Quantum energy of scalar vibrations on a three-dimensional net with coordination 4, 5 and 7 at T = 1/8

The infinite net has sites A, B and C in each cell (r₁,r₂,r₃). The bonds are A–A(1,0,0), A–B, A–C, A–C(−1,0,0), A–C(0,−1,0), A–C(0,0,−1), B–B(1,0,0), B–C and their translates, where a bare letter means cell 0. Each site has one displacement u, with mass 1 and a pinning energy (1/2)u². Bonds have energy ½κ(u − u′)², with κ = 1 on every bond. With ħ and Boltzmann's constant 1, bound W, the excess of the quantum over the classical mean energy per mode.

Bounds are rounded outwards (lower ones down, upper ones up), and the gaps between them come from the printed numbers.

W is the mean of g = T(y coth y − 1), y = 4√x, over the eigenvalues x = ω² of D, the matrix of force constants. As a sum of 2Tx/(x + ν²) over Matsubara frequencies ν, g(x) has derivatives of alternating sign. The absolute entries of D map the site weights (3, 1, 2) to (39, 12, 25), at most 13 times as much, so x ≤ 13, and pinning gives x ≥ 1.

Summing the squares in a row of Dᵏ gives the diagonal of D²ᵏ.
At A, D²: 8² + 7×1² = 71; D⁴: 71² + 2×15² + 2×14² + 13² + 2×12² + 3² + 2² + 20×1² = 6373; D⁶: 663² + 2×185² + 2×159² + 139² + 124² + 118² + 55² + 36² + 4×22² + 9×20² + 4×19² + 3×18² + 5² + 3×3² + 22×2² + 24×1² = 619639.
At B, D²: 5² + 4×1² = 29; D⁴: 29² + 12² + 3×10² + 3² + 2×2² + 7×1² = 1309; D⁶: 187² + 124² + 2×84² + 82² + 55² + 36² + 32² + 4×18² + 2×15² + 13² + 5² + 6×3² + 4×2² + 19×1² = 78555.
At C, D²: 6² + 5×1² = 41; D⁴: 41² + 2×14² + 13² + 12² + 10² + 2² + 21×1² = 2511; D⁶: 309² + 2×159² + 139² + 118² + 82² + 32² + 7×20² + 4×19² + 7×18² + 2×14² + 13² + 3×3² + 10×2² + 37×1² = 194213.

For k = 0, 1, …, the moments mₖ = ⟨xᵏ⟩ begin 1, 19/3, 47, 1159/3, 10193/3, 93859/3, 297469, 8681741/3. The means of (13 − x)xᵏ begin 20/3, 106/3, 674/3, 4874/3, 38650/3, 327760/3. Those of (x − 1)xᵏ begin 16/3, 122/3, 1018/3, 9034/3, 83666/3, 798548/3, and with both factors 86/3, 568/3, 1400, 33776/3.

A Gauss, Radau or Lobatto rule replaces the spectrum by a few weighted nodes with the same moments up to order K, fixing none, one or both ends of x's range as nodes. The others are the roots of a polynomial that is orthogonal under the weight which vanishes at those ends. The rule integrates a Hermite interpolant of g, whose remainder has one sign, so rules with a node at 1 give lower bounds and the others upper bounds.
K = 1: Lobatto gives (5/9) g(1) + (4/9) g(13) ≈ 0.2085 + 0.7457, so W ≥ 0.954.
   Gauss gives g(19/3), so W ≤ 1.134.
K = 2: Radau gives (31/159) g(1) + (128/159) g(61/8) ≈ 0.073 + 1.011, so W ≥ 1.084.
   Radau gives (200/231) g(53/10) + (31/231) g(13) ≈ 0.8884 + 0.2252, so W ≤ 1.114.
K = 3: Lobatto gives (187/1446) g(1) + 0.7998 g(284/43) + (39/550) g(13) ≈ 0.0485 + 0.9277 + 0.1190, so W ≥ 1.0952.
   Gauss, from the roots of 31x² − 399x + 1070, gives 0.519445 g(3.8088) + 0.480555 g(9.0621) ≈ 0.44195 + 0.66325, so W ≤ 1.1052.
K = 4: Radau, from the roots of 351x² − 5087x + 16456, gives 0.06274 g(1) + 0.5785 g(4.874) + 0.35878 g(9.6187) ≈ 0.0235 + 0.5663 + 0.5115, so W ≥ 1.1013.
   Radau, from the roots of 561x² − 6509x + 15592, gives 0.418251 g(3.38025) + 0.55323003 g(8.2222495) + 0.02852 g(13) ≈ 0.33221 + 0.72403 + 0.04785, so W ≤ 1.1041.
K = 5: Lobatto, from the roots of 2411x² − 32446x + 96548, gives 0.04874 g(1) + 0.5130 g(4.442) + 0.424463 g(9.01592) + 0.01377 g(13) ≈ 0.01829 + 0.47648 + 0.58420 + 0.02310, so W ≥ 1.1020.
   Gauss, from the roots of 1103x³ − 20688x² + 114025x − 175948, gives 0.2317 g(2.598) + 0.5050 g(6.111) + 0.2633 g(10.05) ≈ 0.1578 + 0.5611 + 0.3844, so W ≤ 1.1033.
K = 6: Radau, from the roots of 81508x³ − 1672455x² + 10508419x − 19738200, gives 0.02781766 g(1) + 0.3220505 g(3.4734) + 0.4286807 g(6.81446) + 0.2214511 g(10.231) ≈ 0.010441 + 0.259848 + 0.505940 + 0.326485, so W ≥ 1.10271.
   Radau, from the roots of 6308x³ − 112107x² + 580091x − 833736, gives 0.191693 g(2.40035) + 0.4930453 g(5.683421) + 0.31024 g(9.6884) + 0.0050217 g(13) ≈ 0.124535 + 0.526078 + 0.444050 + 0.008425, so W ≤ 1.10309.

Gaps are relative to the last row's midpoint, W ≈ 1.10, and some odd K are skipped.
K | W ≥ | W ≤ | gap/W
6 | 1.10271 | 1.10309 | 0.035%
7 | 1.10282 | 1.10299 | 0.015%
8 | 1.102912 | 1.102971 | 0.0054%
10 | 1.102940 | 1.102952 | 0.0011%
12 | 1.1029454 | 1.1029476 | 0.00020%
13 | 1.1029458 | 1.1029469 | 0.00010%
These rules and 16 exact moments took 0.1 s. The Wigner–Kirkwood series begins 38/9 − 1504/45 + 1186816/2835 − 83501056/14175 ≈ −5501, with growing terms. At K = 8, knowing only x ≤ 26 gives W ≤ 1.102980, and having no ceiling W ≤ 1.102988, which multiply the gap by 1.2 and 1.3. A floor of 0 in place of 1 gives W ≥ 1.102786, which multiplies it by 3.1.

Taking diagonal elements on B alone, with moments 1, 5, 29, 187, 1309, 9827, …, bounds its kinetic energy per coordinate: 0.54686867 ≤ ⟨p²/2m⟩ ≤ 0.54686913, where classically it is 1/16.